Casimir bounds for Mn₃Cr₃ as a triangle with a dangling site on each vertex

Sites 1, 2, 3 are Mn²⁺ (s = 5/2); sites 4, 5, 6 are Cr³⁺ (s = 3/2). H = Σ J Sᵢ·Sⱼ over 6 bonds (model values, cm⁻¹):
J = 12 on 1–4, 2–5, 3–6
J = 1 on 1–2, 1–3, 2–3
Bound E₀, the lowest of its 13,824 energies, by splitting H into solvable pieces.

Bounds are rounded outwards (lower ones down, upper ones up). Gaps, the slack and its shares come from the printed numbers.

If H is a sum of pieces, E₀ is at least the sum of their lowest eigenvalues. S(A) sums the spins on the sites A, so S(A)² = Σ s(s+1) + 2Σ Sᵢ·Sⱼ. Two such spins of sizes a and b, coupled to c (written a ⊗ b → c), have S(A)·S(B) = [c(c+1) − a(a+1) − b(b+1)]/2. Images are under the 6 symmetries generated by (2 3)(5 6) and (1 2)(4 5).

Minimizing each bond, E₀ ≥ −3×(5/2)×(5/2 + 1) − 3×12×(3/2)×(5/2 + 1) = −215.25. That would need S₁·S(2,3,4) = −2×8.75 − 5.25 = −22.75, below its minimum −18.75.

A star is a site with some of its neighbours. A linear program shares the couplings among stars:
  0.5 S₁·S(2,3,4) ≥ −0.5×(5/2)×(13/2 + 1) = −9.375; likewise S₂·S(1,3,5) and S₃·S(1,2,6)
  11.5 S₁·S₄ ≥ −11.5×(3/2)×(5/2 + 1) = −60.375; likewise S₂·S₅ and S₃·S₆
Pairs in several pieces get their full J: 2×0.5 = 1 on 1–2; 11.5 + 0.5 = 12 on 1–4 (and pairs equivalent by symmetry). So E₀ ≥ −3×9.375 − 3×60.375 = −209.25. No weights do better: ⟨Sᵢ·Sⱼ⟩ = −6.75 on 1–2, 1–3, 2–3; −5.25 on 1–4, 2–5, 3–6 obeys all such inequalities at this energy. But it makes S(1,2,3)² = 26.25 + 2×(−3×6.75) = −14.25, below its minimum 0.75.

Adding triangles:
  0.5 S(1,2,3)² ≥ 0.5×(1/2)×(3/2) = 0.375
  12 S₁·S₄ ≥ −12×(3/2)×(5/2 + 1) = −63; likewise S₂·S₅ and S₃·S₆
Subtract the squares' s(s+1) terms, 1.5×8.75 = 13.125. So E₀ ≥ 0.375 − 3×63 − 13.125 = −201.75.

S(A)², S(B)² and S(A)·S(B) commute, so mixed pieces are solvable too, bonded or not:
  0.1 S₁·S(2,3,5,6) + 0.1 S(2,3,5,6)² is least at 5/2 ⊗ 1 → 3/2: 0.1×(−3.5) + 0.1×2 = −0.15 [3 images]
  −0.3 S₄·S(2,3,5,6) + 0.2 S(2,3,5,6)² is least at 3/2 ⊗ 1 → 5/2: −0.3×1.5 + 0.2×2 = −0.05 [3 images]
  −0.4 S₄·S(2,3) + 0.1 S(2,3)² is least at 3/2 ⊗ 3 → 9/2: −0.4×4.5 + 0.1×12 = −0.6 [3 images]
  10.8 S₁·S₄ ≥ −10.8×(3/2)×(5/2 + 1) = −56.7; likewise S₂·S₅ and S₃·S₆
Pairs in several pieces get their full J: 0.4 + 2×0.2 + 2×0.1 = 1 on 1–2; 10.8 + 2×0.4 + 2×0.2 = 12 on 1–4; 0.4 + 0.2 + 0.1 − 0.3 − 0.4 = 0 on 1–5; 0.4 + 0.2 − 2×0.3 = 0 on 4–5 (and pairs equivalent by symmetry). Subtract the squares' s(s+1) terms, 2.4×8.75 + 1.8×3.75 = 27.75. So E₀ ≥ −3×0.15 − 3×0.05 − 3×0.6 − 3×56.7 − 27.75 = −200.25.

Any state's mean energy bounds E₀ from above. A collinear state with 2, 3, 4 down frustrates 2–3 and gives −3×45 − 2×6.25 + 6.25 = −141.25. In a coupled state Sᵢ acts as gᵢS(A) (projection theorem), with g = 1 at first. Joining A to B adds the energy K times the product S(A)·S(B), where K = Σ J gᵢgⱼ over the bonds between them:
  S₂ with S₅, 5/2 ⊗ 3/2 → 1: product (2 − 8.75 − 3.75)/2 = −5.25, K = 12, energy −63; g scales by (8.75 − 5.25)/2 = 7/4 and −3/4.
  S₃ with S₆, 5/2 ⊗ 3/2 → 1: product (2 − 8.75 − 3.75)/2 = −5.25, K = 12, energy −63; g scales by (8.75 − 5.25)/2 = 7/4 and −3/4.
  S₁ with S₄, 5/2 ⊗ 3/2 → 1: product (2 − 8.75 − 3.75)/2 = −5.25, K = 12, energy −63; g scales by (8.75 − 5.25)/2 = 7/4 and −3/4.
  S(1,4) with S(3,6), 1 ⊗ 1 → 1: product (2 − 2 − 2)/2 = −1, K = 1×(7/4)×(7/4) = 3.0625, energy −3.0625; g scales by 1/2 and 1/2.
  S(1,3,4,6) with S(2,5), 1 ⊗ 1 → 0: product (0 − 2 − 2)/2 = −2, K = 2×1×(7/8)×(7/4) = 3.0625, energy −6.125.
So E₀ ≤ −3×63 − 3.0625 − 6.125 = −198.1875, with S = 0.

method | certified E₀ | relative gap to −198.368
6 bonds | ≥ −215.25 | 8.5%
+ 12 stars | ≥ −209.25 | 5.5%
+ 1 triangle | ≥ −201.75 | 1.7%
12 pieces as above | ≥ −200.25 | 0.95%
SDP, ⟨O†O⟩ ≥ 0 for O linear in the spins (4 moments, <0.1 s) | ≥ −219.35 | 11%
SDP, O quadratic (30 moments, <0.1 s) | ≥ −198.402 | 0.017%
collinear | ≤ −141.25 | 29%
coupled | ≤ −198.18 | 0.095%
diagonalization (blocks ≤ 247, 0.1 s) | −198.369 to −198.368 | 0

Uncertified ⟨Sᵢ·Sⱼ⟩, averaged over images, in the ground state (coupled state in brackets): −3.18 (−3.06) on 1–2, −5.25 (−5.25) on 1–4. The last split's slack, −198.368 + 200.25 = 1.882, divides among its pieces by how far their means in that state (from unrounded correlations) exceed their minima:
piece | mean | minimum | share with images
−0.4 S₄·S(2,3) + 0.1 S(2,3)² | −0.027 | −0.6 | 91%
10.8 S₁·S₄ | −56.649 | −56.7 | 8%
−0.3 S₄·S(2,3,5,6) + 0.2 S(2,3,5,6)² | −0.0467 | −0.05 | 1%
0.1 S₁·S(2,3,5,6) + 0.1 S(2,3,5,6)² | −0.1495 | −0.15 | <0.5%

Diagonalization finds S = 0 for the ground state. It puts other total spins, led by 1, above −195.75, so at least 2.618 cm⁻¹ higher.